Ground-state bootstrap of a double well coupled to two harmonic modes

On the whole of ℝ³, with ħ = 1, H = 0.5p_x² + 0.5p_y² + 0.125p_z² + V and
  V = 0.25(x² − 1)² + 3(y − x²/4)² + 3(z − x/2)².
Bound the ground energy E₀ on both sides.

Bounds, including derived ones, are rounded outwards (lower ones down, upper ones up). Widths and growth factors come from the printed numbers, and keep two significant digits.

Expanded, V = 0.4375x⁴ − 1.5x²y + 0.25x² − 3xz + 3y² + 3z² + 0.25. The ground state is invariant under (x, z) → (−x, −z). The partial derivatives of V are
  V_x = 1.75x³ − 3xy + 0.5x − 3z
  V_y = −1.5x² + 6y
  V_z = −3x + 6z
Stationarity, ⟨[H, O]⟩ = 0, gives
  O = xp_x: ⟨p_x²⟩ = 1.75⟨x⁴⟩ − 3⟨x²y⟩ + 0.5⟨x²⟩ − 3⟨xz⟩
  O = yp_y: ⟨p_y²⟩ = −1.5⟨x²y⟩ + 6⟨y²⟩
  O = zp_z: ⟨p_z²⟩ = −12⟨xz⟩ + 24⟨z²⟩
  O = p_y: −1.5⟨x²⟩ + 6⟨y⟩ = 0
  O = 0.25xp_z − zp_x: −1.75⟨x³z⟩ + 3⟨xyz⟩ − 0.75⟨x²⟩ + ⟨xz⟩ + 3⟨z²⟩ = 0
So E₀ = ⟨ε⟩, with ε = 1.3125x⁴ − 3.75x²y + 0.5x² − 6xz + 6y² + 6z² + 0.25.

Every state has ⟨O†O⟩ ≥ 0, and the ground state also has ⟨O†[H, O]⟩ ≥ 0, as O cannot lower its energy. For O = ∂_x + W, with a polynomial W, these are ⟨P⟩ ≥ 0 and ⟨N⟩ ≥ 0, where
  P = xV_x + W² − W_x, N = ½V_xx − 2WV_x + 0.5W_x² + 0.5W_y² + 0.125W_z², and likewise in the other variables, with their own ⟨p²⟩ from above as the first term of P.

From below:
  O = ∂_x + x − 1.5z: P₁ = 1.75x⁴ − 3x²y + 1.5x² − 6xz + 2.25z² − 1
  O = ∂_y + 2.4y − 0.6x²: P₂ = 0.36x⁴ − 4.38x²y + 11.76y² − 2.4
  O = ∂_z − 1.5x + 3.8z: P₃ = 2.25x² − 23.4xz + 38.44z² − 3.8
  ε − 0.5P₁ − 0.5P₂ − 0.125P₃ = 0.2575x⁴ − 0.06x²y − 0.53125x² − 0.075xz + 0.12y² + 0.07z² + 2.425
This equals 2.11 + Σ vᵀGv, where the positive pivots of G's Gaussian elimination show that it is a sum of squares:
  v = (y, x², 1), G = [0.12, −0.03, 0; −0.03, 0.2575, −0.276125; 0, −0.276125, 0.315], pivots ≈ 0.12, 0.25, 0.010
  v = (z, x), G = [0.07, −0.0375; −0.0375, 0.021], pivots ≈ 0.070, 9.1×10⁻⁴
Hence E₀ ≥ 2.11.

Give weight 1 to x and weight 2 to y, z and each momentum. Both conditions, for all O up to a total weight, and stationarity, for products of two such O, form a semidefinite program in the moments. Its least and greatest ⟨H⟩ bound E₀, and its duals are checked exactly. The width between the bounds is relative to the zero-point energy, E₀ − min V ≈ 2.45.

constraints | free moments | lower | upper | width | seconds
⟨V⟩ with position moments only | 7 | 0 | none | — | 0.01
weight 2, without ⟨O†[H, O]⟩ ≥ 0 | 6 | 2.15 | none | — | 0.02
weight 2 (8 operators) | 6 | 2.15 | 2.75 | 0.24 | 0.04
weight 3 (14 operators) | 15 | 2.4437 | 2.527 | 0.034 | 0.06
weight 4 (35 operators) | 33 | 2.453722 | 2.453777 | 2.2×10⁻⁵ | 0.3
weight 5 (56 operators) | 71 | 2.45373615 | 2.4537382 | 8.4×10⁻⁷ | 1
weight 6 (112 operators) | 117 | 2.45373685 | 2.45373686 | 4.1×10⁻⁹ | 13

Trial states give E₀ ≤ 2.67 (Hartree product) and E₀ ≤ 2.45373691 (24 oscillator states a variable). The bootstrap's upper bound passes the first at weight 3.

With constraints left out at weight 4, each bound's distance from the opposite end of the best interval, [2.45373685, 2.45373686], grows by the factor in brackets:

restriction | lower | upper
momenta appear in no product | 2.438 (×1100) | 2.66 (×5100)
no product of two momenta | 2.45314 (×40) | 2.4553 (×39)
⟨O†O⟩ only without momenta | 1.94 (×35000) | 2.476 (×550)
no O of weight 4 acts on x | 2.4488 (×330) | 2.490 (×900)
no O of weight 4 acts on z | 2.45323 (×34) | 2.4561 (×59)

The same constraints bound other means. The further columns are uncertified.

mean of | certified at weight 4 | a loose optimum at weight 2, without ⟨O†[H, O]⟩ ≥ 0 | Hartree product state
y | [0.14171, 0.14182] | 0.28 | 0.090
x² | [0.56685, 0.56728] | 1.123 | 0.36
y² | [0.23704, 0.23707] | 0.28 | 0.21
z² | [0.17595, 0.17606] | 0.30 | 0.10
x²y² | [0.16587, 0.16601] | not fixed | 0.077
y²z² | [0.04594, 0.04598] | not fixed | 0.022
xz | [0.17794, 0.17816] | 0.44 | 0 within 10⁻⁴
x⁴ | [0.80509, 0.80559] | 1.262 | 0.36
p_x² | [0.72113, 0.72136] | 0.51 | 0.70

The loose optimum has ⟨x⁴⟩/⟨x²⟩² = 1.00, as if |x| took a single value, while the true ratio is in [2.501, 2.508]. The covariance of x² and y² is in [0.03138, 0.03165], so they are correlated. The harmonic approximation min V + ½Σω, with min V ≈ 0 and ω ≈ 0.81, 1.78, 2.95, gives 2.77, which is provably too high.